Extinction rate of a population with infection, one-way infection and erosion

Each site of an infinite chain is empty (0) or holds a particle (1). Strings of adjacent sites change as follows:
1 → 0 at rate 1
10 → 11 and 01 → 11 at rate 0.5 each
10 → 11 at rate 0.5
10 → 00 and 01 → 00 at rate 0.5 each
Bound the gap α above the empty state: the supremum of the rates at which the mean particle number decays exponentially from every finite start.

Bounds are rounded outwards (lower ones down, upper ones up). Percentages come from the printed bounds.

Let [w] count the occurrences of a pattern w, with * for any site, and let a prime denote the expected rate of change. Empty sites can be eliminated, as in [10] = [1] − [11]. Then
[1]′ = −0.5[1] − 0.5[11]
[11]′ = 1.5[1] − 4.5[11] + 1.5[1*1] − 0.5[111]
[1*1]′ = 1.5[11] − 4[1*1] − 0.5[111] + 1.5[1**1] − 0.5[11*1]

Lower bounds. These equations need not close. It is enough to find a combination F, at least a multiple of the particle number, with F′ ≤ −γF in every finite configuration; then α ≥ γ.
- F = [1] has F′ = −0.5[1] − 0.5[11]. On the configurations 1, 11, 101, 111, 1001, 1011, 1101, 1111, −F′/F is 0.50, 0.75, 0.50, 0.83, 0.50, 0.67, 0.67, 0.88. In general −F′ − 0.5F = 0.5[11] ≥ 0, so α ≥ 0.5.
- F = 15[1] − 2[11] = 13[1] + 2[01] has F′ = −10.5[1] + 1.5[11] − 3[1*1] + [111]. On the configurations 1, 11, 101, 111, 1001, 1011, 1101, 1111, −F′/F is 0.70, 0.70, 0.80, 0.74, 0.70, 0.77, 0.77, 0.77. In general −F′ − 0.69F = 0.09[1] + 0.06[010] + 3[101] + 1.94[111] ≥ 0, so α ≥ 0.69.
- F = 20[1] − 3[11] − [1*1] = 16[1] + 3[01] + [001] + [011] has F′ = −14.5[1] + 2[11] − 0.5[1*1] + 2[111] − 1.5[1**1] + 0.5[11*1]. On the configurations 1, 11, 101, 111, 1001, 1011, 1101, 1111, −F′/F is 0.73, 0.73, 0.76, 0.72, 0.76, 0.78, 0.77, 0.72. In general −F′ − 0.71F = 0.035[1] + 0.265[01] + 1.21[101] + 0.395[0110] + 1.5[1001] + 1.5[1011] + [1101] + 0.605[1111] ≥ 0, so α ≥ 0.71.

Upper bounds. Ending the process once its particles span more than 3 sites only speeds the decay. The shapes 1, 11, 101, 111 then have the generator G = [[−3.5,1.5,0,0], [3,−4.5,0,1.5], [4,0,−7,1.5], [0,3,1,−5.5]]. The vector f = (4, 6, 4, 5) has −Gf = (5, 7.5, 4.5, 5.5) ≤ 1.25f, so α ≤ 1.25. Widths 2, 4, 6, 9, 12 with f optimized give 1.83, 0.975, 0.796, 0.7409, 0.7331 (the last in 4 s).

An F with F′ ≥ −γF likewise gives α ≤ γ. Linear programs over the patterns up to each length, verified in integers, give:
length | α ≥ | α ≤ | seconds
1 | 0.500 | 1.00 | 0.2
2 | 0.697 | 0.863 | 0.2
3 | 0.7250 | 0.796 | 0.2
4 | 0.7303 | 0.764 | 0.2
5 | 0.7314 | 0.748 | 0.3
6 | 0.7317 | 0.7397 | 0.4
8 | 0.7318 | 0.7339 | 7

So 0.7318 ≤ α ≤ 0.7331, a width of 0.18% of the upper bound. Counts of single sites reach 68% of the upper bound.